An organic radical with 8 nuclei, in a field

An electron spin 1/2 has H = 100 Sᶻ + Σ A S·I (model values, MHz) with 1 × ¹H (I = 1/2, A = 24), 6 × ¹H (I = 1/2, A = −2) and 1 × ¹³C (I = 1/2, A = −60). Bound the lowest energy E at M = Sᶻ + Σ Iᶻ = −3/2, −1/2 and 3/2.

Bounds are rounded outwards (lower ones down, upper ones up), and the pieces' minima and the coefficients in Hψ/ψ are rounded down. Gains and percentages come from the printed bounds.

A star of bonds has no sign problem, so by Perron–Frobenius each group's total spin K is maximal in the lowest state, K = (1/2, 3, 1/2). Give each a piece A S·K + βSᶻ − μm, with m = Sᶻ + Kᶻ. These sum to H − μM if Σβ = 100 + 2μ, and then E ≥ μM + the sum of their minima. Their lower Breit–Rabi levels are −A/4 − μm − ½√(A²(K+½)² + 2Aβm + β²), or AK/2 ± β/2 − μm in the stretched states m = ±(K+½). With μ = 0, β = (100, 0, 0) gives E ≥ −57.420 − 3.000 − 15.000 = −75.42 at every M.

Barta's bound is E ≥ min Hψ/ψ for any ψ > 0, with the off-diagonal elements made negative. View a group as 2K qubits with n up, and take ψ = Π zⁿ. To the diagonal energy, flip-flops add −Σ|A|z(2K − n)/2 with the electron up, and −Σ|A|n/(2z) with it down.

M = −3/2. The basis state Sᶻ = −1/2, Kᶻ = (1/2, −1, −1/2) gives E ≤ −(100 + 24×1/2 + 2×1 + 60×1/2)/2 = −72. With μ = 0.8 the minima are:
  A = 24, β = 81, at m = 0: −6 − ½√(24² + 81²) ≥ −48.241
  A = −2, β = 18.6, at m = −3/2: 0.5 + 1.2 − ½√(7² + 111.6 + 18.6²) ≥ −9.554
  A = −60, β = 2, at m = −1 (stretched): −15 − 1 + 0.8 ≥ −15.200
So E ≥ −48.241 − 9.554 − 15.200 − 1.2 = −74.195. With z = (6.937, 4.388, 1.026), Hψ/ψ is at least:
  electron up, Σn = 2: −78.352 + 95.244n₁ + 3.388n₂ + 0.78n₃, least at (0, 1, 1): −74.184
  electron down, Σn = 3: −62 − 13.73n₁ + 0.772n₂ + 0.76n₃, least at (1, 1, 1): −74.198
So E ≥ −74.198 by Barta. Diagonalizing 8 states certifies [−73.37693, −73.37692], with ⟨Kᶻ⟩ ≈ (0.48, −1.00, −0.49).

M = −1/2. The basis state Sᶻ = −1/2, Kᶻ = (1/2, 0, −1/2) gives E ≤ −(100 + 24×1/2 + 60×1/2)/2 = −71. With μ = 0.9 the minima are:
  A = 24, β = 78, at m = 0: −6 − ½√(24² + 78²) ≥ −46.805
  A = −2, β = 21.8, at m = −1/2: 0.5 + 0.45 − ½√(7² + 43.6 + 21.8²) ≥ −10.965
  A = −60, β = 2, at m = −1 (stretched): −15 − 1 + 0.9 ≥ −15.100
So E ≥ −46.805 − 10.965 − 15.100 − 0.45 = −73.32. With z = (6.68, 5.79, 1.03), Hψ/ψ is at least:
  electron up, Σn = 3: −83.8 + 92.16n₁ + 4.79n₂ + 0.9n₃, least at (0, 2, 1): −73.32
  electron down, Σn = 4: −62 − 13.797n₁ + 0.827n₂ + 0.873n₃, least at (1, 3, 0): −73.316
So E ≥ −73.32 by Barta. Diagonalizing 8 states certifies [−72.41935, −72.41934], with ⟨Kᶻ⟩ ≈ (0.48, −0.001, −0.49).

M = 3/2. The basis state Sᶻ = −1/2, Kᶻ = (1/2, 2, −1/2) gives E ≤ −(100 + 24×1/2 − 2×2 + 60×1/2)/2 = −69. With μ = 1.045 the minima are:
  A = 24, β = 76.7, at m = 0: −6 − ½√(24² + 76.7²) ≥ −46.184
  A = −2, β = 23.2, at m = 3/2: 0.5 − 1.5675 − ½√(7² − 139.2 + 23.2²) ≥ −11.651
  A = −60, β = 2.19, at m = −1 (stretched): −15 − 1.095 + 1.045 ≥ −15.050
So E ≥ −46.184 − 11.651 − 15.050 + 1.5675 = −71.3175. With z = (6.55, 10.36, 1.031), Hψ/ψ is at least:
  electron up, Σn = 5: −109.69 + 90.6n₁ + 9.36n₂ + 0.93n₃, least at (0, 4, 1): −71.32
  electron down, Σn = 6: −62 − 13.833n₁ + 0.903n₂ + 0.902n₃, least at (1, 4, 1): −71.319
So E ≥ −71.32 by Barta. Diagonalizing 8 states certifies [−70.44840, −70.44839], with ⟨Kᶻ⟩ ≈ (0.48, 2.00, −0.49).

Each bound's distance from the upper end of E's enclosure, relative to that end's gain below the basis state. The last two bounds optimize a log ψ that is quadratic in the n's:
M | gain | pieces | Barta | quadratic, lower | quadratic, upper
−3/2 | 1.37692 | 59% | 60% | −73.435 (4.2%) | −73.37688 (<0.01%)
−1/2 | 1.41934 | 63% | 63% | −72.486 (4.7%) | −72.41925 (<0.01%)
3/2 | 1.44839 | 60% | 60% | −70.509 (4.2%) | −70.44829 (<0.01%)